Stretching zero-point energy of diiodomethane

Consider the 4 bonds of diiodomethane (SMILES ICI), leaving out all other motion: 1 and 2 are C–I (2.164 Å, a = 1.49 Å⁻¹); 3 and 4 are C–H (1.093 Å, a = 1.95 Å⁻¹). With Δrᵢ a bond's extension and aᵢ its Morse parameter, let xᵢ = aᵢΔrᵢ ∈ ℝ, pᵢ = −i∂/∂xᵢ and yᵢ = 1 − exp(−xᵢ). Wilson's kinetic matrix and B3LYP/def2-SVP force constants, rounded and without couplings under 0.4%, give symmetric matrices g and f. In cm⁻¹, H = p·gp + y·fy, with

p·gp = 3.41(p₁² + p₂²) + 68.9(p₃² + p₄²) − 2.8p₁p₂ − 2.4(p₁p₃ + p₁p₄ + p₂p₃ + p₂p₄) − 3.9p₃p₄,
y·fy = 23900(y₁² + y₂²) + 37000(y₃² + y₄²) + 6400y₁y₂.

Bound its lowest eigenvalue E. All claims are about this model, not about experiment.

Bounds, including any figure marked "at least", are rounded outwards (lower ones down, upper ones up); within lower bounds, ε and d·η/2 are rounded up, and the bonds' energies down, while the full N is shrunk slightly. The percentages below come from the printed numbers.

Uncoupled, each bond would be a Morse oscillator with energy √(gᵢᵢfᵢᵢ) − gᵢᵢ/4, in all 2·284.628 + 2·1579.428 = 3728.112. Since |2gᵢⱼpᵢpⱼ| ≤ ε(gᵢᵢpᵢ² + gⱼⱼpⱼ²) for ε = |gᵢⱼ|/√(gᵢᵢgⱼⱼ), and likewise for f, paying for the cross terms leaves the shares (0.431, 0.431, 0.813, 0.813) of the gᵢᵢ and (0.866, 0.866, 1, 1) of the fᵢᵢ. So E ≥ 2·174.04 + 2·1425.64 = 3199.36, and with one quantum in bond 1 the next level is at least 3545.24.

Completing a square with any vector field F(x) gives p·gp ≥ div F − F·g⁻¹F. Take F = N(y − η) for a matrix N with diagonal d, so that div F = Σdᵢ(1 − yᵢ), and put η = f⁻¹d/2. What remains is a quadratic form, and

E ≥ tr N − d·η/2 whenever f − Nᵀg⁻¹N ⪰ 0.

For N = diag(170, 170, 1500.4, 1500.4) that matrix has the pivots 13400, 13300, 2610, 2.84, and E ≥ 3340.8 − 30.96. The choice N = √(gf) makes the matrix vanish. Its trace is half the sum of the harmonic frequencies 456.5, 631.1, 3149.3, 3238.2, which before their rounding is at least 3737.515. It has d = (272.55, 272.55, 1596.21, 1596.21) and η = (0.00503, 0.00503, 0.0216, 0.0216), whose unrounded values give d·η/2 ≤ 35.802. A rounded version that passes the test exactly is N = [272.54, −42.99, −24.63, −24.63; −42.99, 272.54, −24.63, −24.63; −18.04, −18.04, 1596.17, −22.88; −18.04, −18.04, −22.88, 1596.17], which gives 3701.62.

From above, take the product of exp(−bᵢ(1 − mᵢ)xᵢ + bᵢyᵢ), with b = (83.72, 83.72, 23.17, 23.17) and means ⟨y⟩ = m = (0.00527, 0.00527, 0.0216, 0.0216). Its energy is 1845.91 (kinetic) + 1846.37 (variances) + 36.03 (m·fm). Ritz's method multiplies it by polynomials in y. Each distance below is to the best opposite bound, 3701.713 or 3701.783, relative to the anharmonic correction 35.802.

method | bound | distance | time
N diagonal | ≥ 3309.84 | 1090% | 20 ms
N full (16 entries) | ≥ 3701.713 | 0.20% | 10 ms
degree 0 (1 function) | ≤ 3728.4 | 75% | 30 ms
degree 2 (15 functions) | ≤ 3703.2 | 4.2% | 30 ms
degree 4 (70 functions) | ≤ 3701.86 | 0.41% | 30 ms
degree 6 (210 functions) | ≤ 3701.787 | 0.21% | 40 ms
degree 8 (495 functions) | ≤ 3701.783 | 0.20% | 40 ms

Temple's inequality cannot start, since 3545.24 is 157 below the trial energy. So 3701.713 ≤ E ≤ 3701.783 for diiodomethane, and the uncoupled value is too high by at least 26.

Forcing some entries of N to zero, and maximizing its trace again, shows what the 3 kinds of pair with the largest |NᵢⱼNⱼᵢ| are worth; the loss is the fall in the lower bound. Couplings are relative to the geometric mean of the diagonal, and the correlation of the y's is the Ritz state's.

pairs | bonds | in g | in f | correlation | loss
(1,2) | C–I, C–I | −0.411 | 0.134 | −0.285 | 85
(3,4) | C–H, C–H | −0.028 | 0 | −0.014 | 45
(1,3) (1,4) (2,3) (2,4) | C–I, C–H | −0.078 | 0 | −0.030 | 130

For other masses, recalculate the full N, and the Ritz value at degree 8 with b and m adapted to the new g. A deuteron on bond 3 makes g₃₃ = 37.12 and 3282.986 ≤ E ≤ 3283.061.

Gaps and ratios use the printed bounds unless stated. Intermediate decimals and uncertified values are each rounded from full precision. The final lower bound is that of the full N, kept to eight decimals. The rounded N that is printed proves less.